Blume–Emery–Griffiths model on the stuffed honeycomb lattice, with J₁, J₁′, J₂, K₁ and D

The infinite stuffed honeycomb lattice consists of the integer points (x, y), of type A where x − y is divisible by 3 and B elsewhere, with metric R² = x² + xy + y². Each site has a spin S = 0 or ±1, and H = Σ J SᵢSⱼ + Σ K Sᵢ²Sⱼ² + Σ D Sᵢ², counting each pair once, with couplings labelled by symmetry class.

class | R² | example | pairs per site
1 | 1 | (0,0) to (1,0), A–B | 2
1′ | 1 | (1,0) to (0,1), B–B | 1
2 | 3 | (2,0) to (0,1), B–B | 2

Bound the ground-state energy per site, E₀, for (J₁, J₁′, J₂, K₁, D) = (3, −1, 1, 2, 1), (20, 9, 1, 2, 22), (8, −6, 4, 1, 12) and (8, 5, 2, 3, 2).

With spatial averages Q = ⟨S²⟩, C = ⟨SᵢSⱼ⟩ and X = ⟨Sᵢ²Sⱼ²⟩, the energy per site is E = 2J₁C₁ + J₁′C₁′ + 2J₂C₂ + 2K₁X₁ + (1/3)DQ_A + (2/3)DQ_B. An inequality that holds in every state of a small cluster can be averaged over all the cluster's symmetry images. That makes it a linear constraint on these moments in any configuration, periodic or not. Below, a, b, c, … are the values on a cluster's sites, in order, and brackets give the classes of their pairs. Each step adds a constraint that the last optimum violates, and minimizes E again. The steps were picked from a wider search, with the final certificate known.

For (3, −1, 1, 2, 1), E = (1/3)Q_A + (2/3)Q_B + 6C₁ − C₁′ + 2C₂ + 4X₁. Term by term, E ≥ −9 at the moments (Q_A, Q_B, C₁, C₁′, C₂, X₁) = (0, 0, −1, 1, −1, 0).
On the pair a (1,0), b (0,1) [types BB; in class 1′], the integer N = a−b has ⟨N⟩ = 0 and ⟨N²⟩ = 2Q_B − 2C₁′, so N(N−1) ≥ 0 gives L₁ = Q_B − C₁′ ≥ 0. It was −1 at the last optimum; now linear programming gives E ≥ −25/3 at (0, 1, −1, 1, −1, 0).
On (0,0), (1,0) [types AB; in class 1], ab + a²b² ≥ 0 in all 3² states, so L₂ = C₁ + X₁ ≥ 0. It was −1; now E ≥ −13/3 at (0, 1, −1, 1, −1, 1).
On the sites of L₂, a² − a²b² ≥ 0 in all 3² states, so L₃ = Q_A − X₁ ≥ 0. It was −1; now E ≥ −4 at (1, 1, −1, 1, −1, 1).
On the centred triangle a (1,−1), b (−1,0), c (0,0), d (0,1) [types BBAB; ac, bc, cd in class 1; ab, ad, bd in 2], 2ab + 3ac + 2ad + 3bc + 2bd + 3cd + a²c² + b²c² + c²d² ≥ −2 in all 3⁴ states, so L₄ = 2 + 9C₁ + 6C₂ + 3X₁ ≥ 0. It was −10; now E ≥ −1 at (0, 1, 0, 1, −1/3, 0).
On the rhombus a (0,0), b (1,0), c (−1,1), d (0,1) [types ABBB; ab, ac, ad in 1; bd, cd in 1′; bc in 2], b² + c² + d² + ab + ac − ad + 2bc − 2bd − 2cd ≥ 0 in all 3⁴ states, so L₅ = 3Q_B + C₁ − 4C₁′ + 2C₂ ≥ 0. It was −5/3; now E ≥ −7/12 at (0, 1, 0, 7/12, −1/3, 0).
On the centred triangle a (1,−1), b (1,0), c (2,0), d (0,1) [types BBBB], add these lines, whose means follow the arrows:
  2b² + a² + c² + d² → 5Q_B
  −3(ab + bc + bd) → −9C₁′
  2(ac + ad + cd) → 6C₂
Over 3⁴ states the least sum is 0, so L₆ = 5Q_B − 9C₁′ + 6C₂ ≥ 0. It was −9/4; now E ≥ −8/15 at (3/5, 1, −3/5, 11/15, 4/15, 3/5).
On the sites of L₄, 2c² + ab + 2ac + ad + 2bc + bd + 2cd ≥ −1 in all 3⁴ states, so L₇ = 1 + 2Q_A + 6C₁ + 3C₂ ≥ 0. It was −3/5; now E ≥ −7/15 at (1/5, 0, −2/15, −2/15, −1/5, 2/15).
On the sites of L₂, b² − a²b² ≥ 0 in all 3² states, so L₈ = Q_B − X₁ ≥ 0. It was −2/15; now E ≥ −11/24 at (3/8, 1/4, −1/4, 1/12, −1/12, 1/4).
On the centred triangle a (1,−1), b (−1,0), c (0,0), d (0,1) [types BBAB], add:
  6c² → 6Q_A
  a² + b² + d² → 3Q_B
  4(ac + bc + cd) → 12C₁
  2(ab + ad + bd) → 6C₂
  −(a²c² + b²c² + c²d²) → −3X₁
Over 3⁴ states the least sum is 0, so L₉ = 2Q_A + Q_B + 4C₁ + 2C₂ − X₁ ≥ 0. It was −5/12; now E ≥ −4/9 at (2/3, 2/3, −4/9, 4/9, 1/9, 4/9).
The certificate is E + 4/9 = (107/30)L₂ + (7/45)L₄ + (1/10)L₅ + (1/15)L₆ + (2/15)L₇ + (1/30)L₉, in which no term is negative. From above, a search of periodic cells suggests S = −1 at (0,0), (2,1), (−1,2), (1,2), (1,3), (0,4); S = +1 at (1,−1), (1,0), (−1,1), (0,1), (2,2), (0,3); otherwise S = 0, with periods (3,−3), (3,3) (18-site cell). Per cell SᵢSⱼ sums to −16 over 36, 8 over 18 and 4 over 36 pairs, which matches the optimum, so E₀ = −4/9.
Relative to the ordering energy (a uniformly random configuration’s energy minus this one’s), 22/9 + 4/9 = 26/9, the gap went 296%, 273%, 135%, 123%, 19%, 4.8%, 3.1%, 0.77%, 0.48%, 0, and dropping one constraint reopens it to 104% (L₂), 19% (L₄), 1.3% (L₅), 4.8% (L₆), 1.5% (L₇) or 0.48% (L₉). As Q_A = 2/3 + (7/5)L₂ − (7/30)L₄ − (9/10)L₅ + (2/5)L₆ − (1/5)L₇ + (7/10)L₉, any configuration within ε of E₀ has 2/3 − 9ε ≤ Q_A ≤ 2/3 + 21ε.

For (20, 9, 1, 2, 22), E = (22/3)Q_A + (44/3)Q_B + 40C₁ + 9C₁′ + 2C₂ + 4X₁. With L₁ to L₉, E ≥ −21 at (1, 1, −1, −1, 1, 1).
On (0,0), (1,0), (0,1) [types ABB; ab, ac in 1; bc in 1′], 2a² + b² + c² + 2ab + 2ac + 2bc − a²b² − a²c² ≥ 0 in all 3³ states, so L₁₀ = Q_A + Q_B + 2C₁ + C₁′ − X₁ ≥ 0. It was −2; now E ≥ −29/9 at (1, 2/3, −2/3, 1/3, 1/3, 2/3).
On a (1,−1), b (0,0), c (1,0), d (2,0), e (0,1), f (1,1) [types BABBBA], add:
  2(a² + d²) − 4(c² + e²) → −4Q_B
  11(bc + be + cf + ef) + 10(ab + df) → 64C₁
  12ce + 4(ac + cd) → 20C₁′
  4(ad + ae + de) → 12C₂
  5(b²c² + b²e² + c²f² + e²f²) → 20X₁
Over 3⁶ states the least sum is −20, so L₁₁ = 5 − Q_B + 16C₁ + 5C₁′ + 3C₂ + 5X₁ ≥ 0. It was −1/3; now E ≥ −19/6 at (1, 3/4, −3/4, 1/2, 1/2, 3/4).
The certificate is E + 19/6 = 18L₂ + (1/2)L₇ + (20/3)L₈ + (49/6)L₁₀ + (1/6)L₁₁ + (11/6)(1 − Q_A). Take S = 0 at (0,1), (2,1); S = −1 at (0,0), (3,0), (1,1), (0,3); otherwise S = +1, with periods (2,2), (−2,4) (12-site 2×2 cell). Per cell SᵢSⱼ sums to −18 over 24, 6 over 12 and 12 over 24 pairs, which matches the optimum, so E₀ = −19/6.
Relative to the ordering energy, 148/9 + 19/6 = 353/18, the gap went 91%, 0.28%, 0, and dropping one constraint reopens it to 38% (L₂), 6.6% (L₈), 37% (L₁₀) or 0.28% (L₁₁). Dropping just L₇ costs nothing. For general couplings the multipliers are 2J₁ − 2J₁′ − 4J₂ on L₂, (3J₁ − 3J₁′ − 2J₂ − 3K₁ − D)/6 on L₇, (6J₁′ + 18J₂ + 9K₁ + 5D − 9J₁)/3 on L₈, (15J₁ − 9J₁′ − 30J₂ − 15K₁ − 5D)/6 on L₁₀, (3J₁′ + 6J₂ + 3K₁ + D − 3J₁)/6 on L₁₁ and (21J₁ − 15J₁′ − 34J₂ − 21K₁ − 9D)/6 on (1 − Q_A). Varying D alone, the proof holds for 21 ≤ D ≤ 209/9. Below 21 the structure is beaten by S = −1 on type A and S = +1 on type B, with moments (1, 1, −1, 1, 1, 1).

For (8, −6, 4, 1, 12), E = 4Q_A + 8Q_B + 16C₁ − 6C₁′ + 8C₂ + 2X₁. With L₁ to L₁₁, E ≥ −1/3 at (7/12, 1/4, −1/4, 1/12, −1/12, 1/4).
On the sites of L₉, add:
  2c² → 2Q_A
  a² + b² + d² → 3Q_B
  3(ac + bc + cd) → 9C₁
  2(ab + ad + bd) → 6C₂
Over 3⁴ states the least sum is 0, so L₁₂ = 2Q_A + 3Q_B + 9C₁ + 6C₂ ≥ 0. It was −5/6, but (1, 2/3, −2/3, 1/2, 1/3, 2/3) still reaches −1/3.
On the centred hexagon a (1,−1), b (2,−1), c (0,0), d (1,0), e (2,0), f (0,1), g (1,1) [types BAABBBA], add:
  2(a² + e² + f²) − 2d² → 4Q_B
  2(ab + ac + be + cf + eg + fg) − (bd + cd + dg) → 9C₁
  −2(ad + de + df) → −6C₁′
  2(ae + af + ef) → 6C₂
  b²d² + c²d² + d²g² → 3X₁
Over 3⁷ states the least sum is −2, so L₁₃ = 2 + 4Q_B + 9C₁ − 6C₁′ + 6C₂ + 3X₁ ≥ 0. It was −1/3; now E ≥ −2/7 at (6/7, 4/7, −4/7, 3/7, 2/7, 4/7).
The certificate is E + 2/7 = (33/7)L₂ + (9/7)L₅ + (9/7)L₈ + (13/7)L₉ + (1/7)L₁₂ + (1/7)L₁₃. Take S = +1 where 4x − y ≡ 0, 3, 6, 9, 12, 15 mod 21; S = 0 for 1, 2, 13, 14, 17, 18, 19; otherwise S = −1 (21-site √7×√7 cell). Per cell SᵢSⱼ sums to −24 over 42, 9 over 21 and 12 over 42 pairs, which matches the optimum, so E₀ = −2/7.
Relative to the ordering energy, 80/9 + 2/7 = 578/63, the gap went 0.52%, 0.52%, 0, and dropping one constraint reopens it to 17% (L₂), 4.2% (L₅), 1.5% (L₈), 4.7% (L₉), 0.52% (L₁₂) or 0.52% (L₁₃). For general couplings the multipliers are (3J₁′ + 15K₁ + 7D − J₁ − 10J₂)/7 on L₂, (J₁′ + 6J₂ + 12K₁ + 7D − 12J₁)/14 on L₅, (16J₁ + J₁′ − 22J₂ − 16K₁)/14 on L₈, (3J₁ − 2J₁′ − 5J₂ − 3K₁)/7 on L₉, (12J₁′ + 30J₂ + 18K₁ + 7D − 18J₁)/42 on L₁₂ and (24J₁ − 9J₁′ − 12J₂ − 24K₁ − 14D)/42 on L₁₃. Varying J₂ alone, the proof holds for 19/5 ≤ J₂ ≤ 9/2. Below 19/5 the structure is beaten by S = −1 on type A and S = +1 on type B, with moments (1, 1, −1, 1, 1, 1). Above 9/2 it is beaten by S = 0 everywhere, with moments (0, 0, 0, 0, 0, 0).

For (8, 5, 2, 3, 2), E = (2/3)Q_A + (4/3)Q_B + 16C₁ + 5C₁′ + 4C₂ + 6X₁. With L₁ to L₁₃, E ≥ −391/81 at (23/27, 0, 2/27, −1, −32/81, 0).
On the sites of L₅, 3ab + 3ac + 3ad + 2bc + 2bd + 2cd + a²b² + a²c² + a²d² ≥ −2 in all 3⁴ states, so L₁₄ = 2 + 9C₁ + 4C₁′ + 2C₂ + 3X₁ ≥ 0. It was −172/81; now E ≥ −17/7 at (3/7, 0, 0, −3/7, −1/7, 0).
On the rhombus a (0,0), b (1,0), c (−1,1), d (0,1) [types ABBB], add:
  2a² → 2Q_A
  b² + c² + d² → 3Q_B
  3(ab + ac + ad) → 9C₁
  2(bd + cd) → 4C₁′
  2bc → 2C₂
Over 3⁴ states the least sum is 0, so L₁₅ = 2Q_A + 3Q_B + 9C₁ + 4C₁′ + 2C₂ ≥ 0. It was −8/7; now E ≥ −7/3 at (1, 0, 0, −1/3, −1/3, 0).
On the sites of L₁₃, add:
  2(a² + e² + f²) − 2d² → 4Q_B
  2(ab + ac + be + cf + eg + fg) + bd + cd + dg → 15C₁
  2(ad + de + df) → 6C₁′
  2(ae + af + ef) → 6C₂
  b²d² + c²d² + d²g² → 3X₁
Over 3⁷ states the least sum is −2, so L₁₆ = 2 + 4Q_B + 15C₁ + 6C₁′ + 6C₂ + 3X₁ ≥ 0. It was −2; now E ≥ −13/6 at (1/4, 1/2, 0, −1/3, −1/3, 0).
The certificate is E + 13/6 = (11/4)L₂ + (5/24)L₁₂ + L₁₄ + (1/8)L₁₅ + (1/12)L₁₆. Take S = −1 at (0,0), (2,0), (0,2); S = +1 at (0,1), (2,1), (0,3); otherwise S = 0, with periods (2,2), (−2,4) (12-site 2×2 cell). Per cell SᵢSⱼ sums to −4 over 24, −2 over 12 and −4 over 24 pairs, and the moments are (1/2, 1/2, −1/6, −1/6, −1/6, 1/6), so E₀ = −13/6.
Relative to the ordering energy, 4 + 13/6 = 37/6, the gap went 43%, 4.2%, 2.7%, 0, and dropping one constraint reopens it to 18% (L₂), 14% (L₁₄), 1.6% (L₁₅) or 2.7% (L₁₆). Dropping just L₁₂ costs nothing. The simpler choice of S = −1 where x − y ≡ 1, 5 mod 6; S = +1 for 2, 4; otherwise S = 0 (6-site cell) has moments (0, 1, 0, −1/3, −1/3, 0), so the certificate's nonzero terms are L₁₂ = 1, L₁₅ = 1 and L₁₆ = 2, and it lies (5/24)·1 + (1/8)·1 + (1/12)·2 = 1/2 above the lower bound.

The searches whose results were kept took 0.8 s.